The order of the low levels of He₄⁶⁺ (R × 5R/4 rectangle, R = 1.25 bohr)

Two electrons move in the continuum around fixed nuclei: He(1), He(2), He(3) and He(4) go round a rectangle, whose side He(1)–He(2) is R and whose side He(2)–He(3) is 5R/4, where R = 1.25. In atomic units Ĥ = h₁ + h₂ + 1/r₁₂, with h = −∇²/2 − 2/r_He(1) − 2/r_He(2) − 2/r_He(3) − 2/r_He(4). Energies omit the nuclear repulsion, 2·4/1.25 + 2·4/1.5625 + 2·4/2.001 ≈ 15.518. The point group is D2h, with He(1) at (−0.78, −0.63, 0), He(2) at (−0.78, 0.63, 0), He(3) at (0.78, 0.63, 0) and He(4) at (0.78, −0.63, 0). Levels are numbered 1¹Ag, 2¹Ag, … in each sector. How much of their order can be proved?

Bounds are rounded outwards (lower ones down, upper ones up). Gaps come from the printed numbers.

The states of h below −1.51 are counted by the eigenvalues above 1 of its Birman–Schwinger kernel. Expanding that in 2024 Sturmians, with a bound on the rest, shows that eigenvalue number 29 is at most 0.974, so there are only 28: 7×ag + 5×b₃u + 5×b₂u + 2×b₁g + 4×b₁u + 2×b₂g + 2×b₃g + au. Gaussian orbitals |i⟩ approximate those, and 2×b₂u + 2×b₃u + 3×ag + b₂g + b₃g more allow for correlation. Bounds on their residuals prove h ≥ Σ eᵢ|i⟩⟨i| − 1.51(1 − P), where P projects on all 37. These are the main ones used below, with their radius about the centre of charge and their e:

orbital | √⟨r²⟩ | e
1ag | 1.01 | −6.702
1b₃u | 1.17 | −5.839
1b₂u | 1.21 | −5.344
1b₁g | 1.32 | −4.554
1b₁u | 1.4 | −3.954
2ag | 1.6 | −3.498
3ag | 1.8 | −3.201

Without repulsion a configuration has its bare energy, the sum of its e. A state with an electron outside P is only known to lie above −6.702 − 1.51 = −8.212, a ceiling on every bound from these orbitals. Bazley's projection restores part of the repulsion: by Cauchy–Schwarz, 1/r₁₂ is at least the operator that is (Q r₁₂ Q)⁻¹ on a set Q of configurations and 0 elsewhere, so that replacement lowers every level. Here Q holds all 1369 products, and the true Ĥ in the same space gives upper bounds (43 s). Each gap is relative to the level's distance below the one-electron ion at −6.701.

level | leading configuration (uncertified) | its bare energy | lower | upper | gap
1¹Ag | (1ag)² 96% | −6.702 − 6.702 = −13.404 | −12.538 | −12.506 | 0.55%
1³B₃u | 1ag 1b₃u over 99% | −6.702 − 5.839 = −12.541 | −11.927 | −11.918 | 0.17%
1¹B₃u | 1ag 1b₃u 97% | −6.702 − 5.839 = −12.541 | −11.498 | −11.422 | 1.6%
1³B₂u | 1ag 1b₂u 99% | −6.702 − 5.344 = −12.046 | −11.405 | −11.394 | 0.23%
1¹B₂u | 1ag 1b₂u 94% | −6.702 − 5.344 = −12.046 | −11.118 | −11.067 | 1.2%
2¹Ag | (1b₃u)² 93% | −5.839 − 5.839 = −11.678 | −10.857 | −10.807 | 1.2%
1¹B₁g | 1ag 1b₁g 53% | −6.702 − 4.554 = −11.256 | −10.710 | −10.699 | 0.28%
1³B₁g | 1ag 1b₁g 77% | −6.702 − 4.554 = −11.256 | −10.598 | −10.574 | 0.62%
2³B₁g | 1b₃u 1b₂u 77% | −5.839 − 5.344 = −11.183 | −10.487 | −10.467 | 0.53%
2¹B₁g | 1b₃u 1b₂u 52% | −5.839 − 5.344 = −11.183 | −10.046 | −9.886 | 5.0%
1³B₁u | 1ag 1b₁u 99% | −6.702 − 3.954 = −10.656 | −10.029 | −10.005 | 0.73%
3¹Ag | (1b₂u)² 92% | −5.344 − 5.344 = −10.688 | −9.929 | −9.884 | 1.4%
1¹B₁u | 1ag 1b₁u 97% | −6.702 − 3.954 = −10.656 | −9.926 | −9.871 | 1.7%
2³B₂u | 1b₃u 1b₁g 98% | −5.839 − 4.554 = −10.393 | −9.793 | −9.771 | 0.72%
1³Ag | 1ag 2ag 97% | −6.702 − 3.498 = −10.200 | −9.580 | −9.562 | 0.63%
2¹B₂u | 1b₃u 1b₁g 88% | −5.839 − 4.554 = −10.393 | −9.481 | −9.362 | 4.5%
4¹Ag | 1ag 2ag 92% | −6.702 − 3.498 = −10.200 | −9.465 | −9.411 | 2.0%
2³B₃u | 1b₂u 1b₁g 98% | −5.344 − 4.554 = −9.898 | −9.352 | −9.335 | 0.65%
2³Ag | 1ag 3ag 97% | −6.702 − 3.201 = −9.903 | −9.344 | −9.329 | 0.57%
5¹Ag | 1ag 3ag 92% | −6.702 − 3.201 = −9.903 | −9.283 | −9.246 | 1.5%
1¹B₂g | 1b₃u 1b₁u 56% | −5.839 − 3.954 = −9.793 | −9.247 | −9.234 | 0.51%
1³B₂g | 1b₃u 1b₁u 66% | −5.839 − 3.954 = −9.793 | −9.209 | −9.189 | 0.80%

The same calculation puts every other level at −9.072 or above, so exactly 12·1 + 10·3 = 42 states lie lower, counting each level's spin and spatial degeneracy. The proved order is 1¹Ag < 1³B₃u < 1¹B₃u < 1³B₂u < 1¹B₂u < 2¹Ag < 1¹B₁g < 1³B₁g < 2³B₁g < {2¹B₁g, 1³B₁u, 3¹Ag, 1¹B₁u} < 2³B₂u < 1³Ag < {2¹B₂u, 4¹Ag} < {2³B₃u, 2³Ag} < {5¹Ag, 1¹B₂g} < 1³B₂g, with chains of overlapping enclosures in braces. Within braces, 1³B₁u lies below 3¹Ag and 1¹B₁u. Repulsion puts 1³Ag below 2¹B₂u, although 1ag 2ag starts 0.193 above 1b₃u 1b₁g.

Separate Temple–Lehmann bounds with correlated Gaussians narrow 1¹Ag to [−12.5093135, −12.5092271], 1³B₃u to [−11.9192915, −11.9192507], 1¹B₃u to [−11.4311621, −11.4310770], 1³B₁g to [−10.577258, −10.577203] and 2³B₁g to [−10.469280, −10.469216].

Where one configuration makes up at least half of both a triplet and a singlet of the same symmetry, the best of these enclosures test Hund's rule. The means are those of the pure configuration in each spin:

configuration | levels | ⟨r₁₂⟩ | ⟨1/r₁₂⟩ | singlet − triplet | lower level
1ag 1b₃u | 1³B₃u, 1¹B₃u | 1.76, 1.09 | 0.632, 1.21 | [0.4880886, 0.4882145] | triplet
1ag 1b₂u | 1³B₂u, 1¹B₂u | 1.69, 1.22 | 0.668, 1.10 | [0.276, 0.338] | triplet
1ag 1b₁g | 1³B₁g, 1¹B₁g | 1.58, 1.49 | 0.715, 0.979 | [−0.132797, −0.121742] | singlet
1b₃u 1b₂u | 2³B₁g, 2¹B₁g | 1.60, 1.51 | 0.703, 0.975 | [0.423216, 0.583280] | triplet
1ag 1b₁u | 1³B₁u, 1¹B₁u | 1.72, 1.50 | 0.670, 0.841 | [0.079, 0.158] | triplet
1b₃u 1b₁g | 2³B₂u, 2¹B₂u | 1.85, 1.39 | 0.625, 1.07 | [0.290, 0.431] | triplet
1ag 2ag | 1³Ag, 4¹Ag | 1.76, 1.67 | 0.669, 0.857 | [0.097, 0.169] | triplet
1ag 3ag | 2³Ag, 5¹Ag | 1.95, 1.91 | 0.596, 0.696 | [0.046, 0.098] | triplet
1b₃u 1b₁u | 1³B₂g, 1¹B₂g | 1.72, 1.70 | 0.668, 0.739 | [−0.058, −0.025] | singlet